Lowest level of a nonomino with attractive walls

· · · A
B C D E
F G · ·
H I · ·

In the union of these 9 unit squares, a particle has the energy ∫|∇ψ|² + ∮αψ², so that ∂ψ/∂n + αψ = 0 on the boundary. Here α = −1 on every wall. Bound the lowest eigenvalue λ, in the continuum. How does λ respond to a change of one wall?

Bounds are rounded outwards (lower ones down, upper ones up). Gaps come from the printed bounds.

A constant ψ gives λ ≤ (−1×16)/9 = −16/9. Along a straight run of squares, the energy per unit probability is at least the lowest level of an interval with the same length and end coefficients.

direction | runs | length | α at the ends | level ≥
along x | A | 1 | −1, −1 | −2.383
along x | BCDE | 4 | −1, −1 | −1.067
along x | FG, HI | 2 | −1, −1 | −1.440
along y | AE | 2 | −1, −1 | −1.440
along y | BFH, CGI | 3 | −1, −1 | −1.170
along y | D | 1 | −1, −1 | −2.383

No square's two runs are cheaper than A's, so slicing gives λ ≥ −3.823.

From above, try a piecewise bilinear ψ with these corner values:

 ·  ·  · 19 18
 0  0  1  5  8
 0  0  1  3 10
 0  0  0  ·  ·
 0  0  0  ·  ·

Summed over A to I, ∫|∇ψ|² = (886 + 0 + 6 + 64 + 166 + 0 + 4 + 0 + 0)/6 = 563/3 and ∫ψ² = (6064 + 0 + 12 + 256 + 1600 + 0 + 4 + 0 + 0)/36 = 1984/9. The integral of ψ² is 823 where α = −1. So λ ≤ −2859/992 ≤ −2.882.

Hersch's method gives each shared edge its own number p, and adds p∫ψ² over that edge to the energy on one side and −p∫ψ² on the other, which changes nothing in total. Each square then separates into intervals with these Robin coefficients at their ends (α at walls), and λ is at least the lowest square's level. The table gives each interval's two coefficients and its ground state, with rounded constants and coordinates measured within the square, and adds up the exact levels, each rounded down.

square | x ends: ground state | y ends: ground state | level ≥
A | (−1, −1): cosh(1.54x − 0.77) | (1, −1): exp(y) | −2.383 − 1.000 = −3.383
B | (−1, −1): cosh(1.54x − 0.77) | (1, −1): exp(y) | −2.383 − 1.000 = −3.383
C | (1, −1.5): cosh(1.53x + 0.78) | (1.4, −1): sinh(0.942y + 0.82) | −2.341 − 0.889 = −3.230
D | (1.5, −1): sinh(0.929x + 0.72) | (−1, −1): cosh(1.54y − 0.77) | −0.864 − 2.383 = −3.247
E | (1, −1): exp(x) | (−1, −1): cosh(1.54y − 0.77) | −1.000 − 2.383 = −3.383
F | (−1, −0.8): cosh(1.46(1−x) − 0.62) | (0.4, −1): cosh(1.11y + 0.38) | −2.125 − 1.228 = −3.353
G | (0.8, −1): cosh(1.03x + 1.0) | (0.7, −1.4): cosh(1.45y + 0.52) | −1.067 − 2.116 = −3.183
H | (−1, −0.3): cosh(1.28(1−x) − 0.24) | (−1, −0.4): cosh(1.31(1−y) − 0.31) | −1.646 − 1.726 = −3.372
I | (0.3, −1): cosh(1.13x + 0.27) | (−1, −0.7): cosh(1.42(1−y) − 0.54) | −1.275 − 2.012 = −3.287

Hence λ ≥ −3.383, set by A, B and E. Subdividing tightens this. Each row below uses the optimal p on its grid for the lower bound, and Rayleigh–Ritz with piecewise biquadratic functions for the upper one. Graded parts grow as 1:3:5:… from both ends.

parts per side | numbers p | functions | lower | upper | gap/(−upper) | time
1 | 10 | 53 | −3.379 | −3.330 | 1.5% | 5 ms
2 equal | 56 | 177 | −3.356 | −3.337 | 0.57% | 10 ms
4 graded | 256 | 641 | −3.3448 | −3.3396 | 0.16% | 20 ms
8 graded | 1088 | 2433 | −3.3415 | −3.3401 | 0.042% | 60 ms
16 graded | 4480 | 9473 | −3.34053 | −3.34017 | 0.011% | 0.3 s

With a single wall changed, the same two methods give these enclosures of λ, for seven of the eight walls.

wall | α | lower | upper
top of A | −1 → 0 | −2.514 | −2.513
left of BFH | −1 → 0 | −3.341 | −3.339
right of AE | −1 → 0 | −2.486 | −2.484
left of A | −1 → 0 | −2.716 | −2.715
right of GI | −1 → 0 | −3.341 | −3.339
top of BCD | −1 → 0 | −3.308 | −3.306
bottom of HI | −1 → 0 | −3.341 | −3.340